Choosing N-representability conditions beyond P, Q and G: 8 electrons in 8 orbitals of triplet cyanonitrene with its N1–C and C–N3 bonds stretched to 2.35 Å

Triplet cyanonitrene (CN₂, SMILES N#C[N], with its heavy atoms numbered from the left), with its N1–C and C–N3 bonds stretched from 1.21 to 2.35 Å. It lies along z. We keep 8 electrons in 8 localized ROHF/cc-pVDZ orbitals of the triplet, and freeze the other 12. Filled in the mean field: 1 = s(C), 2 = px(N1) + px(N3), 3 = py(N1) + py(N3). Half filled: 4 = px(N1) − px(N3), 5 = py(N1) − py(N3). Empty: 6 = px(C), 7 = py(C), 8 = pz(N3).

H = Σ h_pq E_pq + ½ Σ (pq|rs)(E_pq E_rs − δ_qr E_ps), where E_pq = a_p†a_q + b_p†b_q, and a and b annihilate up and down electrons. Our bounds are for this finite model, defined by these rounded integrals, with h_pq = h_qp, (pq|rs) = (qp|rs) = (rs|pq) and all others zero. Repulsion integrals under 2 were replaced by their mean field. All energies are in millihartree.
h11 = −2745, h22 = −2424, h33 = −2424, h44 = −2458, h55 = −2458, h66 = −2337, h77 = −2337, h88 = −2527, h18 = −27, h26 = 32, h37 = 32
(11|11) = 573, (11|22) = 237, (11|33) = 237, (11|44) = 222, (11|55) = 222, (11|66) = 551, (11|77) = 551, (11|88) = 277, (22|22) = 364, (22|33) = 335, (22|44) = 381, (22|55) = 349, (22|66) = 243, (22|77) = 237, (22|88) = 352, (33|33) = 364, (33|44) = 349, (33|55) = 381, (33|66) = 237, (33|77) = 243, (33|88) = 352, (44|44) = 400, (44|55) = 365, (44|66) = 227, (44|77) = 224, (44|88) = 366, (55|55) = 400, (55|66) = 224, (55|77) = 227, (55|88) = 366, (66|66) = 572, (66|77) = 515, (66|88) = 273, (77|77) = 572, (77|88) = 273, (88|88) = 670
(12|12) = 6, (13|13) = 6, (16|16) = 109, (17|17) = 109, (18|18) = 18, (23|23) = 15, (24|24) = 264, (25|25) = 16, (26|26) = 29, (27|27) = 2, (28|28) = 15, (34|34) = 16, (35|35) = 264, (36|36) = 2, (37|37) = 29, (38|38) = 15, (45|45) = 17, (46|46) = 19, (48|48) = 17, (57|57) = 19, (58|58) = 17, (67|67) = 28, (68|68) = 6, (78|78) = 6
(11|18) = −39, (11|26) = 70, (11|37) = 70, (22|18) = 10, (22|26) = −38, (22|37) = −32, (33|18) = 10, (33|26) = −32, (33|37) = −38, (44|18) = 13, (44|26) = −47, (44|37) = −39, (55|18) = 13, (55|26) = −39, (55|37) = −47, (66|18) = −38, (66|26) = 72, (66|37) = 61, (77|18) = −38, (77|26) = 61, (77|37) = 72, (88|18) = 19, (88|24) = −231, (88|26) = −28, (88|35) = −231, (88|37) = −28, (88|46) = 61, (88|57) = 61
(12|16) = 25, (12|48) = −2, (12|68) = −3, (13|17) = 25, (13|58) = −2, (13|78) = −3, (14|48) = 2, (15|58) = 2, (16|68) = −14, (17|78) = −14, (18|24) = −9, (18|26) = −11, (18|35) = −9, (18|37) = −11, (18|46) = 4, (18|57) = 4, (23|27) = −3, (23|36) = −3, (23|45) = 16, (23|67) = 3, (24|35) = 232, (24|46) = −69, (24|57) = −61, (25|34) = 16, (25|47) = −4, (25|56) = −4, (26|37) = 24, (27|36) = 2, (27|45) = −4, (27|67) = 6, (28|48) = −16, (28|68) = −3, (34|47) = −4, (34|56) = −4, (35|46) = −61, (35|57) = −69, (36|45) = −4, (36|67) = 6, (38|58) = −16, (38|78) = −3, (45|67) = 2, (46|57) = 16, (48|68) = 4, (58|78) = 4

How cheaply can we bound the energy E of the lowest triplet to within 1? The variational 2-RDM (two-electron reduced density matrix) lower bound, or bootstrap, is a semidefinite program. Its unknowns are the one- and two-body moments (expectation values), and it minimizes ⟨H⟩ under conditions that the true state meets. The moments that it finds, the minimizer, need not be those of any state. They can be taken real, and averaged over spin rotations and the changes of orbitals' signs that leave H unchanged. For an open shell, averaging over rotations makes the program smaller but the bound weaker. We start with the sum rules ⟨N⟩ = 8, ⟨E_pq N⟩ = 8⟨E_pq⟩ and ⟨S²⟩ = 2, and with ⟨O†O⟩ ≥ 0 for every O that removes two electrons (the P condition), adds two (Q) or moves one (G). At each step we try further conditions, going on to larger ones, up to a limit, if none gains much. We shortlist them by their results, and from that list keep the cheapest that meets the target, or else the cheapest that gains at least two thirds as much as the best.

For orbital 1, say, α1 = a1†a1, β1 = b1†b1, α1′ = 1 − α1, n1 = E11, m1 = 2 − n1, S1 is its spin, and z1, s1 and d1 project on zero, single and double occupation. A configuration lists the number of electrons in each orbital. The upper bound comes from a trial state, here an equal mixture of the two degenerate lowest triplet eigenvectors, at −12346.52. Its main configurations, with their weights rounded down, are 22210001 8.1%, 22201001 8.1%, 22111001 7.8%, 21211001 7.8%, 20221001 7.8%, 22012001 7.8%. Numbers are computed in floating point unless they are called proved. Proved bounds are rounded outwards. Unproved energies and gains can be off by 1 in their last digit, as we round them so that they add up. Working uses the printed numbers, an expectation value given without working uses the unrounded moments, and a 0 may be a small number rounded.

Step 1. P, Q and G give −12372.18, which leaves a gap of 25.66. We show a few of the moments, rounded, in units of 10⁻³. We mostly pick ones that differ a lot from the trial state's, or that a test below depends on.
moment | meaning | trial state | minimizer
z1 | s(C) empty | 36 | 53
m1n6 | holes in s(C) times electrons in px(C) | 72 | 149
m1n7 | holes in s(C) times electrons in py(C) | 72 | 149
S1·S7 | spin correlation of s(C) and py(C) | 0 | 8
S2·S5 | spin correlation of orbital 2 and orbital 5 | −41 | 80
S3·S4 | spin correlation of orbital 3 and orbital 4 | −41 | 80
E52E43 | electrons from orbital 2 to orbital 5 and from orbital 3 to orbital 4 | −326 | −190
Against the trial state, the minimizer changes the terms of H that move no electrons by +14.6. Among the others, it saves most on moving two electrons from orbitals 2 and 3 to orbitals 4 and 5 (−46.1), then an electron from orbital 2 to px(C) (−29.2), then an electron from orbital 3 to py(C) (−29.2).

Erdahl's T1 condition is ⟨O†O + OO†⟩ ≥ 0 for any sum O of products of three annihilators. The three-body terms cancel. T2 is like T1, but for products of a creator followed by two annihilators. The negative eigenvalues of the whole T1 matrix, over spin orbitals, add up to −2440 in those units, with most weight on products of the orbitals 167 (7%), 126 (4%), 137 (4%) and 168 (4%). Those of T2 add up to −9762, led by 1†18 (2%), 4†17 (2%), 5†16 (2%) and 4†16 (1%).

To find the numbered tests, we scan thousands of simple inequalities at the minimizer, and pick a few that it breaks, favouring short ones with a large estimated gain.

(1) X = β6 + β7 − α1′ takes integer values, so X(X − 1) ≥ 0.
⟨½X(X − 1)⟩ = ⟨α1′ − α1′β6 − α1′β7 + β6β7⟩ = 56 − 40 − 40 + 12 = −12, which is impossible. The trial state gives 1.

(2) W = S1·S8 − 3 S1·S7 vanishes unless s(C) has an unpaired electron. If only orbital 8 has one too, W ≥ −¾, and if only 7 has, W ≥ −¾. If both have, W is −½ in the quartet and ½ ± ½√13 in the doublets. So, rounding down, W ≥ −(11/8) s1.
⟨(11/8) s1 + S1·S8 − 3 S1·S7⟩ = (11/8)(6) + (−22) − 3(8) ≈ −38, which is impossible. The trial state gives 2.5.

T2′ extends T2 by letting each of its two squares add its own single annihilators, on any of the same orbitals, to O. Braces limit O to some orbitals. Three sets in braces give the orbitals for each of O's three factors. Doublet or quartet limits O to that spin. We can ask that a few orbitals have a positive reduced density matrix, with only the electron numbers and spins that the other orbitals can complete. Its higher moments are new unknowns, shared with any other condition on those orbitals.
A condition's cost is its number of Lagrange multipliers: one for an equation or inequality, and r(r + 1)/2 for each spin block with r rows, which makes 6304 for P, Q and G. Its least eigenvalue is that of its matrix at the current minimizer, in the moments' units, with a row for each distinct product of operators. Its gain is the rise in the bound when we add it and solve again. A density matrix has a row for each allowed state. Higher moments are chosen to make the least eigenvalue as large as possible, even where kept conditions share them.
To search for good orbitals for a type of condition, we estimate the gains of many choices, solve with up to three of the most promising, and list the best. Other candidates may just take the orbitals of a numbered test. In all we solve with 12 conditions, and list 7.
condition | cost | least eigenvalue | gain
T1 on {1}{2,6}{3,7} | 46 | −29 | 12.96
density matrix of {1,7,8} | 105 | −1.2 | 0.73
density matrix of {1,6,7} | 105 | −1.1 | 2.68
quartet T1 on {1,2,3,6,7,8} | 210 | −20 | 2.68
(2) for every choice of orbitals | 336 | – | 1.67
T2 on {6,7}†{6,7}{2,4,5} | 378 | −33 | 0.91
T2′ on {1,2,5}†{1}{6,7,8} | 510 | −12 | 1.69
We keep T1 on {1}{2,6}{3,7}, and the gap falls to 12.70.

Step 2.
moment | meaning | trial state | minimizer
d6 | px(C) doubly occupied | 18 | 30
S2·S5 | spin correlation of orbital 2 and orbital 5 | −41 | 90
S3·S4 | spin correlation of orbital 3 and orbital 4 | −41 | 90
S4·S6 | spin correlation of orbital 4 and px(C) | 2 | −49
E42E53 | electrons from orbital 2 to orbital 4 and from orbital 3 to orbital 5 | 0 | −236

The negative eigenvalues of T1 add up to −1701, led by 126 (6%), 137 (6%), 168 (4%) and 178 (4%). Those of T2 add up to −7309, led by 1†18 (2%), 4†17 (2%), 5†16 (2%) and 4†16 (2%).

(3) The spin of px(C) can't pair fully with orbital 4 and pz(N3) at once. They have spin j ≤ 1, and its product with a spin ½ is at least −(j + 1)/2. So S6·(S4 + S8) ≥ −s6.
⟨s6 + S4·S6 + S6·S8⟩ = 24 + (−49) + (−10) = −35, which is impossible. The trial state gives 18.2. Mixing in 35/53.2 ≈ 66% of the trial state would repair it, so alone it can close at most that much of the gap.

(4) The spin of orbital 4 can couple to px(C) only while that holds one electron, and S4·S6 is −¾ in a singlet and ¼ in a triplet. So S4·S6 ≥ −¾ s6.
⟨¾ s6 + S4·S6⟩ = ¾(24) + (−49) = −31, which is impossible. The trial state gives 13.9.

We solve with 25 conditions, and list 12. From a long list like this one we also drop some at random, but never the best of all.
condition | cost | least eigenvalue | gain
(3) alone | 1 | – | 0.18
(4) for every choice of orbitals | 56 | – | 0.53
density matrix of {2,4,6} | 105 | −1.8 | 0.55
density matrix of {1,6,7} | 105 | −0.19 | 0.18
density matrix of {4,6,8} | 105 | −1.6 | 0.42
quartet T1 on {1,2,3,6,7,8} | 210 | −20 | 0.60
density matrices of {1,4,6}, {2,4,6}, {4,6,7} and {4,6,8} | 420 | −1.8 | 0.70
quartet T2 on {2,6,7}†{1,5,6,7}{4,5,6,7} | 465 | −24 | 0.86
T1 on {1,2,4,6,8} | 875 | −22 | 1.44
quartet T1 | 1596 | −23 | 1.87
T1 on {1,2,4,6,7,8} | 2695 | −22 | 1.65
T1 on {1,2,3,8}{1,5,7,8}{1,3,5,6,8} | 4302 | −30 | 2.31
The last addition has cut the gain of the density matrix of {1,6,7} from 2.68 to 0.18. We keep quartet T1, and the gap falls to 10.83.

Step 3. The unit is now 10⁻⁴.
moment | meaning | trial state | minimizer
S2·S5 | spin correlation of orbital 2 and orbital 5 | −409 | 662
S3·S4 | spin correlation of orbital 3 and orbital 4 | −409 | 662
S4·S6 | spin correlation of orbital 4 and px(C) | 16 | −463
S5·S7 | spin correlation of orbital 5 and py(C) | 16 | −463
E42E53 | electrons from orbital 2 to orbital 4 and from orbital 3 to orbital 5 | −4 | −2086

The negative eigenvalues of T1 add up to −10386, led by 258 (6%), 348 (6%), 458 (4%) and 238 (4%). Those of T2 add up to −54868, led by 6†46 (2%), 7†57 (2%), 1†18 (2%) and 8†25 (1%).

(5) W = 2 S4·S6 + S5·S6 vanishes unless px(C) has an unpaired electron. If only orbital 4 has one too, W ≥ −3/2, and if only 5 has, W ≥ −¾. If both have, W is ¾ in the quartet and −¾ ± ½√3 in the doublets. So, rounding down, W ≥ −(13/8) s6.
⟨(13/8) s6 + 2 S4·S6 + S5·S6⟩ = (13/8)(303) + 2(−463) + (−85) ≈ −519, which is impossible. The trial state gives 292.

(6) X = β5 + β7 − α7 takes integer values, so X(X − 1) ≥ 0.
⟨½X(X − 1)⟩ = ⟨α7 − β5α7 + β5β7 − α7β7⟩ = 420 − 349 + 40 − 268 = −157, which is impossible. The trial state gives 92.

We solve with 19 conditions, and list 12.
condition | cost | least eigenvalue | gain
density matrix of {5,7} | 15 | −39 | 0.13
(6) for every choice of orbitals | 56 | – | 0.30
density matrix of {4,5,6} | 105 | −10 | 0.14
(5) for every choice of orbitals | 336 | – | 0.37
density matrix of {2,4,6,8} | 943 | −6.9 | 0.61
density matrices of {2,4,6,8} and {4,5,6,7} | 1886 | −6.9 | 1.01
T1 on {1,2,3,8}{1,5,7,8}{1,3,5,6,8} | 4302 | −313 | 1.33
T1 on {1,2,3,4,5,6,8} | 6958 | −803 | 1.65
T2′ on {3,4,5,6,7} | 10455 | −331 | 0.90
quartet T2 on {2,3,4,5,6,7,8}†{1,3,4,5,6,7}{2,3,4,5,6,7} | 10878 | −240 | 1.23
all of T1 | 15792 | −817 | 3.75
T2 on {1,2,3,4,6,7,8}†{6,7,8}{2,4,5,8} | 16044 | −440 | 1.18
We keep all of T1, and the gap falls to 7.08.

Step 4.
moment | meaning | trial state | minimizer
d6 | px(C) doubly occupied | 179 | 249
S4·S5 | spin correlation of orbital 4 and orbital 5 | −416 | −54
S4·S6 | spin correlation of orbital 4 and px(C) | 16 | −304
E62 | an electron from orbital 2 to px(C) | −1274 | −666
E52E43 | electrons from orbital 2 to orbital 5 and from orbital 3 to orbital 4 | −3256 | −2359
Against the trial state, the minimizer changes the terms of H that move no electrons by −7.6. Among the others, it saves most on moving two electrons from orbitals 2 and 3 to orbitals 4 and 5 (−19.8), then an electron from orbital 2 to px(C) (−10.3), then an electron from orbital 3 to py(C) (−10.3).

The whole T1 matrix has hardly any negative part. The negative eigenvalues of T2 add up to −10778, led by 6†46 (6%), 7†57 (6%), 1†18 (5%) and 6†26 (4%).

(7) While px(C) holds one electron, the other orbitals have spin ½ or 3/2, to make 1 in all. Then S6·S = ½(S² + S6² − (S − S6)²) is 1 or −½. So S6·S ≥ −½ s6.
⟨S6·S⟩ = ⟨¾ s6 + S1·S6 + S2·S6 + S3·S6 + S4·S6 + S5·S6 + S6·S7 + S6·S8⟩ = ¾(231) + (−2) + (−164) + (−91) + (−304) + (−123) + (−19) + (−100) ≈ −630
⟨½ s6 + S6·S⟩ = ½(231) + (−630) = −514.5, which is impossible. The trial state gives 135. So alone it can close at most 514.5/649.5 ≈ 79% of the gap.

(8) The spin of px(C) can't pair fully with orbitals 2 and 4 at once. They have spin j ≤ 1. So S6·(S2 + S4) ≥ −s6.
⟨s6 + S2·S6 + S4·S6⟩ = 231 + (−164) + (−304) = −237, which is impossible. The trial state gives 104.

condition | cost | least eigenvalue | gain
(7) alone | 1 | – | 0.16
(7) for every choice of orbitals | 8 | – | 0.35
density matrix of {2,4,6} | 105 | −11 | 0.33
density matrices of {2,4,5,6} and {4,5,6,7} | 1886 | −3.0 | 0.60
T2 on {1,6,7}†{6,7,8}{1,2,3,4,5,8} | 6891 | −126 | 0.46
T1 on {1,2,3,4,5,6,8} | 6958 | 0.11 | 0.00
T2′ on {2,3,4,5,6,7} | 30201 | −189 | 2.03
T2′ on {1,2,6,7,8}†{1,2,3,4,5,8}{1,2,3,4,5,6,7,8} | 59266 | −164 | 1.86
T2 on {1,2,3,5,6,7}†{1,2,3,4,5,8}{2,3,5,6,7,8} | 68862 | −186 | 1.37
We keep T2′ on {2,3,4,5,6,7}, and the gap falls to 5.05.

Step 5.
moment | meaning | trial state | minimizer
S1·S4 | spin correlation of s(C) and orbital 4 | 0 | −155
S1·S8 | spin correlation of s(C) and pz(N3) | 0 | −266
S4·S6 | spin correlation of orbital 4 and px(C) | 16 | −169
E62 | an electron from orbital 2 to px(C) | −1274 | −864
E52E43 | electrons from orbital 2 to orbital 5 and from orbital 3 to orbital 4 | −3256 | −2786

The negative eigenvalues of T2 add up to −3943, led by 1†18 (18%), 1†14 (8%), 1†15 (8%) and 1†12 (3%).

(9) While s(C) holds one electron, the other orbitals have spin ½ or 3/2, to make 1 in all. Then S1·S = ½(S² + S1² − (S − S1)²) is 1 or −½. So S1·S ≥ −½ s1.
⟨S1·S⟩ = ⟨¾ s1 + S1·S2 + S1·S3 + S1·S4 + S1·S5 + S1·S6 + S1·S7 + S1·S8⟩ = ¾(149) + (−41) + (−41) + (−155) + (−155) + (−3) + (−3) + (−266) ≈ −552
⟨½ s1 + S1·S⟩ = ½(149) + (−552) = −477.5, which is impossible. The trial state gives 25.

condition | cost | least eigenvalue | gain
(9) alone | 1 | – | 0.06
(9) for every choice of orbitals | 8 | – | 0.06
density matrices of {1,3,5,8} and {1,5,7,8} | 1886 | −3.0 | 0.44
quartet T2 on {1,6,7}†{1,3,4,5,6,7,8}{2,3,4,5,6,7,8} | 3570 | −151 | 0.29
T2′ on {1,2,6,7,8}†{1,2,3,4,5,8}{1,2,3,4,5,6,7,8} | 59266 | −152 | 1.15
We keep T2′ on {1,2,6,7,8}†{1,2,3,4,5,8}{1,2,3,4,5,6,7,8}, and the gap falls to 3.90.

In one more step we solve with 4 conditions, but the one that we would keep narrows the gap by only 3%. We stop without it.

These five additions cost 106901, and fall short of the target. Leaving out each addition in turn would lose 0.00, 0.00, 0.63, 1.32 and 1.15. For comparison, P, Q and G would leave 7.08 with all of T1 at a cost of 15792, or 5.84 with all of T2′ at a cost of 164856.

For the member of the multiplet with Sz = S, which S₊ annihilates, instead of the average over rotations, P, Q and G alone would cost 18200 and leave an energy gap of 21.48.

For the conditions that we kept, the Lagrange multipliers write H as a constant plus terms with nonnegative expectation values (a sum-of-squares certificate, too long to print). Rounding them and the trial state, checking in exact arithmetic and rounding the result outwards proves −12350.42 ≤ E ≤ −12346.51.
Evaluating the certificate in the trial state shows where the remaining gap is, rounded so as to add up: 0.29 in P, 0.66 in Q, 0.79 in G, 0.01 in quartet T1, 0.34 in all of T1, 0.85 in T2′ on {2,3,4,5,6,7} and 0.96 in T2′ on {1,2,6,7,8}†{1,2,3,4,5,8}{1,2,3,4,5,6,7,8}. The other condition has under 0.01.